An exciton in a polarizable monolayer in a magnetic field

The Rytova–Keldysh attraction with screening length r₀ = 1 is v = ∫₀^∞ e^(−t) dt/√(r² + t²). In excitonic units the relative motion in the continuum plane has H = −½∇² + V, with V = −v + 0.0000125r² for equal masses and zero pseudomomentum in a field B = 0.01. Enclose E, the second level with angular momentum m = 2.

Bounds are rounded outwards (lower ones down, upper ones up), and coefficients so as to lower each tangent and raise the parabola. Gaps and percentages come from the printed numbers.

On radial functions, with measure r dr, H = −½(d²/dr² + (1/r)d/dr) + 2/r² + V. Near 0, v ≈ ln(1.123/r) + r, and far out v ≈ 1/r − 1/r³. Since V ≥ −1/r, the Coulomb level with one node, n = 7/2, gives E ≥ −1²/(2·3.5²) = −2/49. V is convex in 1/r, so it lies above its tangent at r = 12, 0.00436 − 1.025/r. Hence E ≥ 0.00436 − 1.025²/(2·3.5²) ≥ −0.03853. V is concave in r², so it lies below the parabola −0.0711 + 0.00006614r² that touches at r = 21. Its frequency is ω = √0.00013228, so E ≤ −0.0711 + 5ω ≤ −0.0135.

Some values, each from the unrounded v:
r | r·v | V | tangent | parabola
0.5 | 0.592 | −1.18 | −2.05 | −0.0711
2 | 0.881 | −0.441 | −0.508 | −0.0708
4 | 0.955 | −0.238 | −0.252 | −0.0700
8 | 0.986 | −0.122 | −0.124 | −0.0669
10 | 0.991 | −0.0978 | −0.0981 | −0.0645
20 | 0.998 | −0.0449 | −0.0469 | −0.0446
40 | 0.999 | −0.00498 | −0.0213 | 0.0347
80 | 1.00 | 0.0675 | −0.00845 | 0.352

Temple's E ≥ ⟨H⟩ − variance/(ρ − ⟨H⟩) needs a floor ρ under all but two levels of m = 2. The tangent at r = 18, with n = 9/2, gives 0.01182 − 1.137²/(2·4.5²) ≥ −0.02011. That is used as ρ.

Lehmann's and Ritz's bounds from r² (1 + αr)exp(−αr), with a geometric sequence of α chosen afresh in each row. The moments (uncertified) are Ritz's, and the variance is that of the mixture with the highest Temple bound. Gaps are relative to the last ⟨v⟩.
functions | first α | ratio | ⟨r⟩ | ⟨v⟩ | variance | lower | upper | gap/⟨v⟩ | seconds, given the α
2 | 0.24 | 2 | 17.6 | 0.0736 | 3.1e-5 | −0.0368 | −0.0346 | 0.027 | 0.009
3 | 0.28 | 1.5 | 16.2 | 0.0814 | 1.4e-5 | −0.03604 | −0.03514 | 0.011 | 0.009
4 | 0.3 | 1.5 | 15.7 | 0.0836 | 3.6e-6 | −0.03539 | −0.03518 | 0.0026 | 0.01
6 | 0.3 | 1.3 | 16.0 | 0.0821 | 1.1e-6 | −0.035257 | −0.035212 | 5.5e-4 | 0.02
9 | 0.3 | 1.2 | 15.9 | 0.0822 | 4.0e-8 | −0.0352293 | −0.0352267 | 3.2e-5 | 0.02
13 | 0.1 | 1.3 | 15.9 | 0.0822 | 2.7e-9 | −0.03522721 | −0.03522703 | 2.2e-6 | 0.03
18 | 0.2 | 1.2 | 15.9 | 0.0822 | 1.2e-10 | −0.0352270446 | −0.0352270368 | 9.5e-8 | 0.04

So −0.0352270446 ≤ E ≤ −0.0352270368. Half of the variance comes from r < 2.5 with two functions, and from r < 35 with 18. Relative to ⟨v⟩, the earlier lower bounds fall short of the best upper one by 6.8% (Coulomb) and 4.0% (tangent).

Varying B:
B | tangent | parabola | lower | upper
0.0035 | −0.04009 | −0.01898 | −0.038620 | −0.038619
0.007 | −0.03947 | −0.0165 | −0.037144 | −0.037142
0.01 | −0.03853 | −0.0135 | −0.035228 | −0.035227
0.014 | −0.03685 | −0.0089 | −0.031921 | −0.031920
0.028 | −0.0283 | 0.0114 | −0.015837 | −0.015835